Rotational levels of ²⁷Al³¹P⁻ up to J = 80

For the ²Σ⁺ state of ²⁷Al³¹P⁻, with electron spin ignored, let ρ = r/(2.136 Å) > 0 be the scaled bond length and z = 1 − 1/ρ. At rotational quantum number J, in cm⁻¹,

H_J = 0.2562(−d²/dρ² + J(J + 1)/ρ²) + V, V = 283100z² − 307000z³ − 379000z⁴ − 162000z⁵ + 10000000z⁶.

The constant B = 0.2562 belongs to the reduced mass 14.42 u. V was fitted to B3LYP/def2-TZVPPD energies from 1.90 to 2.50 Å (rms error 2 cm⁻¹ about its unrounded minimum) and made to keep a single well outside that range; the rounded numbers define H_J.

Bound the lowest eigenvalue E(J) for J ≤ 80, and the rotational constant B₀ = 0.2562⟨1/ρ²⟩ of the J = 0 state. All claims are about this model, not about experiment.

Bounds, including the coefficients of linear ones, the range of B₀'s percentage change and any figure marked "at least", are rounded outwards (lower ones down, upper ones up). Gaps and percentages come from the printed numbers.

By Sturm's theorem V ≥ 218400z² for all z < 1. The right side is Kratzer's potential, 218400/ρ² − 436800/ρ + 218400. Its 1/ρ² term joins the centrifugal one, leaving a Coulomb problem at any J. With g = 218400/0.2562 = 852459.016 and n = ½ + √(g + (J + ½)²),

E(J) ≥ 218400·(1 − g/n²).

At J = 0, n = 923.787207 and E ≥ 236.4; at J = 80, n = 927.289764 and E ≥ 1881.3. The curve 219000(z − 0.0004)² − 1, also under V and with its own g = 854800.937, gives a lower bound β on the next level when n is raised by 1.

Trial functions ρ^p exp(−bρ) have rational moments. For J = 0 take p = 1048.8 and b = 1047, so that (2097.6 − k)⟨zᵏ⁺¹⟩ = (3.6 − 2k)⟨zᵏ⟩ + k⟨zᵏ⁻¹⟩ and ⟨z⟩ = 0.00172, ⟨z²⟩ = 0.000478272, ⟨z³⟩ = 1.55×10⁻⁶, ⟨z⁴⟩ = 6.83×10⁻⁷, ⟨z⁵⟩ = 1.52×10⁻⁹ and ⟨z⁶⟩ = 1.63×10⁻⁹. The kinetic energy is 0.2562·1047²/2096.6 = 133.954 and ⟨V⟩ = 135.399 − 0.475 − 0.259 − 0.0002 + 0.016. The sum ε, rounded up below, is an upper bound, and with the variance σ² Temple's lower bound is ε − σ²/(β − ε).

J | Kratzer's bound | p | b | ε | σ² | β | Temple's bound
0 | 236.4 | 1048.8 | 1047 | 268.64 | 61.6 | 707.3 | 268.49
20 | 343.7 | 1048.2 | 1046 | 375.88 | 61.8 | 814.3 | 375.73
40 | 655.0 | 1047.4 | 1044 | 686.93 | 61.9 | 1124.3 | 686.78
60 | 1168.5 | 1045.3 | 1040 | 1200.42 | 62.4 | 1635.8 | 1200.27
80 | 1881.3 | 1042 | 1034 | 1914.09 | 63.5 | 2345.7 | 1913.94

At J = 80 the gap between the bounds, relative to the rotational energy 1645, is 2.0% with Kratzer's curve (200 ms) and 0.0091% with Temple's (80 ms, given β). Mixing in the powers ρ^(p−2) to ρ^(p+2) gives [1914.047731, 1914.047784], or 3.2×10⁻⁶% (4 ms, given β, p and b), and with ρ^(p−4) to ρ^(p+4) the gap is 6.1×10⁻⁸% (5 ms). Those nine functions give 268.597285 ≤ E(0) ≤ 268.597286, 375.839254 ≤ E(20) ≤ 375.839255, 686.886176 ≤ E(40) ≤ 686.886177, 1200.375180 ≤ E(60) ≤ 1200.375181 and 1914.047776 ≤ E(80) ≤ 1914.047777.

H_J is linear in λ = J(J + 1), so E is a minimum of linear functions and concave in λ. It lies above the chord from λ = 0 to 6480, and below the line given by the J = 0 trial function, whose ⟨1/ρ²⟩ is 2094²/(2097.6·2096.6). For all 81 values of J at once,

268.597 + 0.253927λ ≤ E(J) ≤ 268.64 + 0.255444λ.

At J = 40 (λ = 1640) this reads 685.03728 ≤ E ≤ 687.56816. The chord loses 1.8 there, against 32 for Kratzer's curve.

B₀ is the slope at λ = 0, so it lies between the slopes of the chords on either side. The operator is just as well defined for the unphysical λ = ±¼. Thirteen functions give E ≥ 268.533426242 at λ = −¼, E ≤ 268.597285186 at 0 and E ≥ 268.661144099 at ¼, so 0.25543565 ≤ B₀ ≤ 0.25543578. Zero-point motion thus changes the rotational constant of ²⁷Al³¹P⁻ by −0.2984% to −0.2982%. Dunham's first-order estimate, with ω = 2√(0.2562·283100) and a₁ = −307000/283100 − 2, is B + 3B²(1 + a₁)/ω = 0.25543796, too high by at least 2.1×10⁻⁶.

Concavity also makes the rigid rotor E(0) + B₀λ an upper bound. Its certified excess, beside the usual centrifugal estimate (0.2562²/283100)λ², is:

J | excess | estimate
20 | [0.041003, 0.041060] | 0.040899
40 | [0.62557, 0.62579] | 0.62360
60 | [3.11658, 3.11707] | 3.1059
80 | [9.77252, 9.77337] | 9.7357

At J = 80 the estimate is too low by at least 0.036.

Gaps and ratios use the printed bounds unless stated. Intermediate decimals and uncertified values are each rounded from full precision.